Is there a gap in a four-state chain with the moves 01 ↔ 33, 12 ↔ 21 and 20 ↔ 31?

Each site of an infinite chain has the states |0⟩, |1⟩, |2⟩, |3⟩, and H = Σhᵢ, where hᵢ acts on 2 consecutive sites as P₁ + P₂ + P₃ + 2P₄, with orthogonal projectors on
P₁: |01⟩ − |33⟩
P₂: |12⟩ − |21⟩
P₃: 3|20⟩ − |31⟩
P₄: |13⟩
Bound Δ, the infimum of the positive spectrum over all finite defects and domain walls between zero-energy states.

Lower bounds on the levels εₘ are rounded down.

The moves conserve the count 2N(1) + 3N(2) + N(3). Up to period 3, the repeating patterns on which no term acts are 0, 1, 2, 03, 23, 003, 023 and 223.

On 3 sites, h₁+h₂ splits the strings on which it acts into connected classes:
001 033 (and 4 more with this spectrum): [[1,−1], [−1,1]]/2, eigenvalues 0, 1
011 320 331 (and 1 more with this spectrum): [[5,0,−5], [0,9,−3], [−5,−3,6]]/10, characteristic polynomial x(20x² − 40x + 19), eigenvalues 0, (10 − √5)/10, (10 + √5)/10
012 021 332 (and 2 more with this spectrum): [[2,−1,−1], [−1,1,0], [−1,0,1]]/2, eigenvalues 0, 1/2, 3/2
013 301 333: [[5,0,−1], [0,1,−1], [−1,−1,2]]/2, characteristic polynomial 4x³ − 16x² + 15x − 2, eigenvalues 0.159, 1.18, 2.66
101 133 (and 1 more with this spectrum): [[1,−1], [−1,5]]/2, characteristic polynomial x² − 3x + 1, eigenvalues (3 − √5)/2, (3 + √5)/2
113 (and 2 more with this spectrum): 2
120 131 210: [[14,−3,−5], [−3,21,0], [−5,0,5]]/10, characteristic polynomial (2x − 3)(10x² − 25x + 6), eigenvalues (25 − √385)/20, 3/2, (25 + √385)/20
201 233 311: [[14,−5,−3], [−5,5,0], [−3,0,1]]/10, characteristic polynomial x(20x² − 40x + 11), eigenvalues 0, (10 − 3√5)/10, (10 + 3√5)/10
203 313: [[9,−3], [−3,21]]/10, characteristic polynomial 5x² − 15x + 9, eigenvalues (15 − 3√5)/10, (15 + 3√5)/10

Lower bounds. Let εₘ be the least nonzero level of m consecutive terms with open ends. Terms more than 1 apart commute, so their products are ≥ 0, and ‖h‖ ≤ 2. Squaring the block and adding its translates, as Knabe did, then gives Δ ≥ (mεₘ − 2)/(m − 1), which no length below makes positive. A semidefinite program also looks for a γ for which H² − γH splits into positive m-term pieces and positive distant products, so Δ ≥ γ.
m | largest matrix | εₘ ≥ | in the class of | unknowns in the program | γ | seconds
2 | 3 | 0.1593 | 013 | 4 | fails (≈ −0.77) | 0.02
3 | 6 | 0.0865 | 0132 | 47 | fails (≈ −0.030) | 0.09
4 | 10 | 0.0542 | 01322 | 358 | fails (≈ −0.0019) | 0.3
5 | 20 | 0.0370 | 013222 | – | not run | 0.3

Upper bounds. H maps a finite defect in such patterns only to other shapes and positions of it, and any positive level among these is at least Δ (z is the Bloch phase per step, tried at ±1). A search of hundreds of defects for low levels gave these examples:
- …111 3 000… cannot move. On it H = 2.
- …222 000… and …222 31 000… form a closed class, which stays in place. On it 10H = [[9,−3], [−3,1]]. Here there is 1 zero mode, and the next level is 1.
- …111 2 111… only hops, in steps of 1. On it 2H = 2 − z − z⁻¹. Its rank is 0 at z = 1 but 1 at z = −1. So a band rises continuously from zero, as about 0.50 times the squared change in wave number.

Hence Δ = 0, and no block of any length could give a positive bound.